Ising model on the trillium lattice, with J₁, J₂, J₄, J₅ and h

The infinite trillium lattice has sites (2,1,−1), (0,0,0), (−1,2,1), (1,−1,2), repeated with periods (4,0,0), (0,4,0) and (0,0,4), with metric R² = x² + y² + z². Each site has a spin σ = ±1, and H = Σ J σᵢσⱼ − Σ h σᵢ, counting each pair once, with couplings labelled by symmetry class.

class | R² | example | pairs per site
1 | 6 | (2,1,−1) to (0,0,0) | 3
2 | 14 | (0,0,0) to (3,2,1) | 6
4 | 22 | (0,0,0) to (−3,3,2) | 3
5 | 30 | (0,0,0) to (−5,2,1) | 6

Bound the ground-state energy per site, E₀, for (J₁, J₂, J₄, J₅, h) = (−5, 5, −1, 5, 2), (5, −1, −1, 1, 4) and (8, −3, 2, 1, 4).

With spatial averages M = ⟨σ⟩ and C = ⟨σᵢσⱼ⟩, the energy per site is E = 3J₁C₁ + 6J₂C₂ + 3J₄C₄ + 6J₅C₅ − hM. An inequality that holds in every state of a small cluster can be averaged over all the cluster's symmetry images. That makes it a linear constraint on these moments in any configuration, periodic or not. Below, a, b, c, … are the values on a cluster's sites, in order, and brackets give the classes of their pairs. Each step adds a constraint that the last optimum violates, and minimizes E again. The steps were picked from a wider search, with the final certificate known.

For (−5, 5, −1, 5, 2), E = −2M − 15C₁ + 30C₂ − 3C₄ + 30C₅. Term by term, E ≥ −80 at the moments (M, C₁, C₂, C₄, C₅) = (1, 1, −1, 1, −1).
On the pair a (0,0,0), b (−5,2,1) [in class 5], L₁ = ⟨(1−a)(1−b)⟩ = 1 − 2M + C₅ ≥ 0. It was −2 at the last optimum; now linear programming gives E ≥ −78 at (0, 1, −1, 1, −1).
On the triangle a (2,−3,−1), b (0,0,0), c (3,2,1) [ab, bc in class 2; ac in 5], ⟨(a+b+c)²⟩ = 3 + 4C₂ + 2C₅ ≥ 1, as the sum is odd, so L₂ = 1 + 2C₂ + C₅ ≥ 0. It was −2; now E ≥ −48 at (0, 1, 0, 1, −1).
On (2,1,−1), (0,0,0), (−1,2,1) [ab, bc in 1; ac in 2], (a−b+c)² ≥ 1 gives L₃ = 1 − 2C₁ + C₂ ≥ 0. It was −1; now E ≥ −81/2 at (0, 1/2, 0, 1, −1).
On (2,1,−1), (0,0,0), (5,−1,2) [ab in 1; ac in 4; bc in 5], (b+c−a)² ≥ 1 gives L₄ = 1 − C₁ − C₄ + C₅ ≥ 0. It was −3/2; now E ≥ −36 at (0, 1/2, 0, −1/2, −1).
On (4,0,0), (−1,−2,1), (1,3,2) [ac in 4; ab, bc in 5], (a+b+c)² ≥ 1 gives L₅ = 1 + C₄ + 2C₅ ≥ 0. It was −3/2; now E ≥ −384/13 at (3/13, 5/13, −3/13, 1/13, −7/13).
On the tetrahedron a (2,1,−1), b (0,0,0), c (3,2,1), d (5,−1,2) [ab, ac in 1; bc, cd in 2; ad in 4; bd in 5], ⟨(b+c+d−a−1)²⟩ = 5 − 4M − 4C₁ + 4C₂ − 2C₄ + 2C₅ ≥ 1, so L₆ = 2 − 2M − 2C₁ + 2C₂ − C₄ + C₅ ≥ 0. It was −4/13; now E ≥ −380/13 at (1/13, 5/13, −3/13, 1/13, −7/13).
On a (3,2,−3), b (1,−1,−2), c (−2,1,−1), d (0,0,0), e (0,4,0), f (3,2,1), add these lines, whose means follow the arrows:
  −(bd + cd) → −2C₁
  ab + bc + ce → 3C₂
  ae − ad → 0, in class 4
  2ac + be + cf → 4C₅
  af − de → 0, in a further class 3, with R² = 16
Over 2⁶ states the least sum is −3, so L₇ = 3 − 2C₁ + 3C₂ + 4C₅ ≥ 0. It was −8/13; now E ≥ −26 at (0, 1/3, −1/3, 1/3, −1/3).
The certificate is E + 26 = 6L₂ + (1/4)L₃ + 2L₄ + L₆ + (21/4)L₇, in which no term is negative. From above, a search of periodic cells suggests σ = −1 only where y + z ≡ 0, 1, 7 mod 8 (8-site cell). Per cell 8 of 24, 32 of 48, 8 of 24 and 32 of 48 pairs are antiparallel, which matches the optimum, so E₀ = −26.
Relative to the ordering energy (a uniformly random configuration’s energy minus this one’s), 26, the gap went 208%, 200%, 85%, 56%, 38%, 14%, 12%, 0, and dropping one constraint reopens it to 29% (L₂), 1.5% (L₃), 5.1% (L₄), 2.6% (L₆) or 12% (L₇). For general couplings the multipliers are (2J₁ + 8J₂ − 4J₄ − 4J₅ − h)/2 on L₂, (8J₂ + 2J₄ − 10J₁ − 16J₅ − 3h)/8 on L₃, (−6J₄ − h)/2 on L₄, h/2 on L₆ and (10J₄ + 16J₅ + h − 2J₁ − 8J₂)/8 on L₇. Varying h alone, the proof holds for 0 ≤ h ≤ 8/3.

For (5, −1, −1, 1, 4), E = −4M + 15C₁ − 6C₂ − 3C₄ + 6C₅. With L₁ to L₇, E ≥ −30 at (0, −1, 1, 1, −1).
On (−2,1,−1), (0,0,0), (−1,2,1) [all pairs in class 1], (a+b+c)² ≥ 1 gives L₈ = 1 + 3C₁ ≥ 0. It was −2; now E ≥ −160/9 at (1/9, −1/3, 1, 5/9, −7/9).
On the sites of L₂, (a−b+c)² ≥ 1 gives L₉ = 1 − 2C₂ + C₅ ≥ 0. It was −16/9; now E ≥ −40/3 at (1/3, −1/3, 1/3, 1, −1/3).
On (1,−1,−2), (4,0,0), (−1,2,1) [ab in 2; ac in 4; bc in 5], (b+c−a)² ≥ 1 gives L₁₀ = 1 − C₂ − C₄ + C₅ ≥ 0. It was −2/3; now E ≥ −12 at (1, −1/3, 1, 1, 1).
On (2,1,−1), (0,0,0) [in class 1], L₁₁ = ⟨(1−a)(1−b)⟩ = 1 − 2M + C₁ ≥ 0. It was −4/3; now E ≥ −34/3 at (1/3, −1/3, 1/3, 1/3, −1/3).
On the tetrahedron a (0,0,0), b (3,2,1), c (1,3,2), d (2,1,3) [bc, bd, cd in 1; ab, ac, ad in 2], ⟨(b+c+d−a−1)²⟩ = 5 − 4M + 6C₁ − 6C₂ ≥ 1, so L₁₂ = 2 − 2M + 3C₁ − 3C₂ ≥ 0. It was −2/3; now E ≥ −56/5 at (1/5, −1/3, 1/5, 1/5, −3/5).
On a (3,2,−3), b (−2,1,−1), c (0,0,0), d (0,4,0), e (3,2,1) [bc in 1; bd, ce, de in 2; ae, cd in 3; ac, ad in 4; ab, be in 5], ⟨(a+2b+c−d+e−1)²⟩ = 9 − 8M + 4C₁ − 4C₂ + 8C₅ ≥ 1, so L₁₃ = 2 − 2M + C₁ − C₂ + 2C₅ ≥ 0. It was −2/15; now E ≥ −11 at (1/4, −1/3, 1/6, 1/3, −1/2).
On the sites of L₇, add:
  cd − bd → 0, in class 1
  df − ab − 2(bc + ce + ef) → −6C₂
  −ae − 2bf → −3C₄
  2(be + cf) + ac → 5C₅
  af − de → 0, in class 3
Over 2⁶ states the least sum is −4, so L₁₄ = 4 − 6C₂ − 3C₄ + 5C₅ ≥ 0. It was −1/2; now E ≥ −32/3 at (1/3, −1/3, 1/9, 5/9, −1/3).
The certificate is E + 32/3 = (5/3)L₁ + (14/3)L₈ + L₁₀ + (1/3)L₁₂ + (2/3)L₁₄. Take σ = −1 only where z ≡ 0 mod 3 (12-site cell). Per cell 24 of 36, 32 of 72, 8 of 36 and 48 of 72 pairs are antiparallel, which matches the optimum, so E₀ = −32/3.
Relative to the ordering energy, 32/3, the gap went 181%, 67%, 25%, 13%, 6.3%, 5.0%, 3.1%, 0, and dropping one constraint reopens it to 1.6% (L₁), 74% (L₈) or 3.1% (L₁₄). Dropping just L₁₀ or L₁₂ costs nothing. As C₄ = 5/9 + (1/9)L₁ + (1/9)L₈ − (7/3)L₁₀ − (1/9)L₁₂ + (4/9)L₁₄, any configuration within ε of E₀ has 5/9 − (7/3)ε ≤ C₄ ≤ 5/9 + (2/3)ε.

For (8, −3, 2, 1, 4), E = −4M + 24C₁ − 18C₂ + 6C₄ + 6C₅. With L₁ to L₁₄, E ≥ −22 at (−1/4, −1/3, 1/2, −1, 0).
On a (0,0,0), b (4,0,0), c (3,−2,1), d (3,2,1), e (1,3,2) [bc, bd, de in 1; ac, ad, ae in 2; ab, cd in 3; be in 4; ce in 5], ⟨(b+c+d+e−a)²⟩ = 5 + 6C₁ − 6C₂ + 2C₄ + 2C₅ ≥ 1, so L₁₅ = 2 + 3C₁ − 3C₂ + C₄ + C₅ ≥ 0. It was −3/2; now E ≥ −46/3 at (1/3, −1/3, 1/9, −1, 1/3).
On a (2,1,−1), b (4,0,0), c (0,4,0), d (−1,2,1), e (3,2,1), f (1,−1,2), g (1,3,2), k (2,1,3), l (0,0,4), add:
  −(b + c + e + g + k + l) → −6M
  2(be + cg + kl) + ab + ae + cd + dg + eg + ek + fk + fl + gk → 15C₁
  −(ad + af + ag + df + dk + ef) − 2(ac + bf + dl) → −12C₂
  bg + ck + el → 3C₄
  al + bd + cf → 3C₅
Over 2⁹ states the least sum is −9, so L₁₆ = 3 − 2M + 5C₁ − 4C₂ + C₄ + C₅ ≥ 0. It was −4/9; now E ≥ −44/3 at (1/6, −1/3, 0, −1, 0).
On a (1,3,−2), b (2,1,−1), c (0,0,0), d (4,0,0), e (0,4,0), f (−1,2,1), g (3,2,1), k (1,−1,2), l (1,3,2), m (2,1,3), add:
  4dg + 2(bd + bg + el + gl) + ae + ef + fl + gm + lm → 17C₁
  ag + dm − (ac + cg + cl + cm) − 2(be + bk + dk + gk) → −10C₂
  2dl + ad + em → 4C₄
  2ek + am + df → 4C₅
  al + fg − (cd + ce) → 0, in class 3
Over 2¹⁰ states the least sum is −9, so L₁₇ = 9 + 17C₁ − 10C₂ + 4C₄ + 4C₅ ≥ 0. It was −2/3; now E ≥ −100/7 at (3/14, −5/21, 2/21, −1, 0).
On the sites of L₁₇, add:
  −(a + d + e + f + g + m) − 2l → −8M
  8dg + 5(el + gl + lm) + 4(ae + bd + bg + gm) + 2fl + ef → 42C₁
  4(ag + dm) + af + fm − 3(ac + cg + cl + cm) − 4(be + bk + dk + gk) → −18C₂
  5dl + 4(ad + em) → 13C₄
  4(am + ek) + df → 9C₅
  5al + fg − 3(cd + ce) → 0, in class 3
Over 2¹⁰ states the least sum is −22, so L₁₈ = 22 − 8M + 42C₁ − 18C₂ + 13C₄ + 9C₅ ≥ 0. It was −31/7; now E ≥ −1034/73 at (9/73, −61/219, 43/219, −11/73, −31/73).
On the sites of L₁₆, add:
  −(a + d + e + f + g + k) − 2(b + c + l) → −12M
  2(ab + ae + be + cd + cg + dg + fk + fl + kl) → 18C₁
  −(ad + af + ag + bk + ce + df + dk + ef + gl) − 2(ac + bf + dl) → −15C₂
  bg + ck + el → 3C₄
  2(al + bd + cf) → 6C₅
Over 2⁹ states the least sum is −12, so L₁₉ = 4 − 4M + 6C₁ − 5C₂ + C₄ + 2C₅ ≥ 0. It was −32/219; now E ≥ −2022/143 at (15/143, −41/143, 31/143, −29/143, −41/143).
The certificate is E + 2022/143 = (270/143)L₁₅ + (214/143)L₁₆ + (68/143)L₁₇ + (6/143)L₁₈ + (24/143)L₁₉. Take σ = −1 only where 2x + y + z ≡ 0, 1, 3 mod 8 (8-site cell). Per cell 16 of 24, 16 of 48, 16 of 24 and 16 of 48 pairs are antiparallel, and the moments are (0, −1/3, 1/3, −1/3, 1/3), so −2022/143 ≤ E₀ ≤ −14. The gap, (6/143)·(2/3) + (24/143)·(2/3) = 20/143, comes from L₁₈ = 2/3 and L₁₉ = 2/3. The search did not close it.
Relative to the ordering energy, 14, the gap went 57%, 9.5%, 4.8%, 2.0%, 1.2%, 1.0%, and dropping one constraint widens it to 8.2% (L₁₅), 2.5% (L₁₆), 1.9% (L₁₇), 2.0% (L₁₈) or 1.2% (L₁₉). The simpler choice of σ = −1 only where x ≡ 1 mod 2 (4-site cell) has moments (0, −1/3, −1/3, −1/3, −1/3), so the certificate's nonzero terms are L₁₅ = 4/3, L₁₆ = 2, L₁₇ = 4, L₁₈ = 20/3 and L₁₉ = 8/3, and it lies (270/143)·(4/3) + (214/143)·2 + (68/143)·4 + (6/143)·(20/3) + (24/143)·(8/3) = 1164/143 above the lower bound.

The searches whose results were kept took 3 s.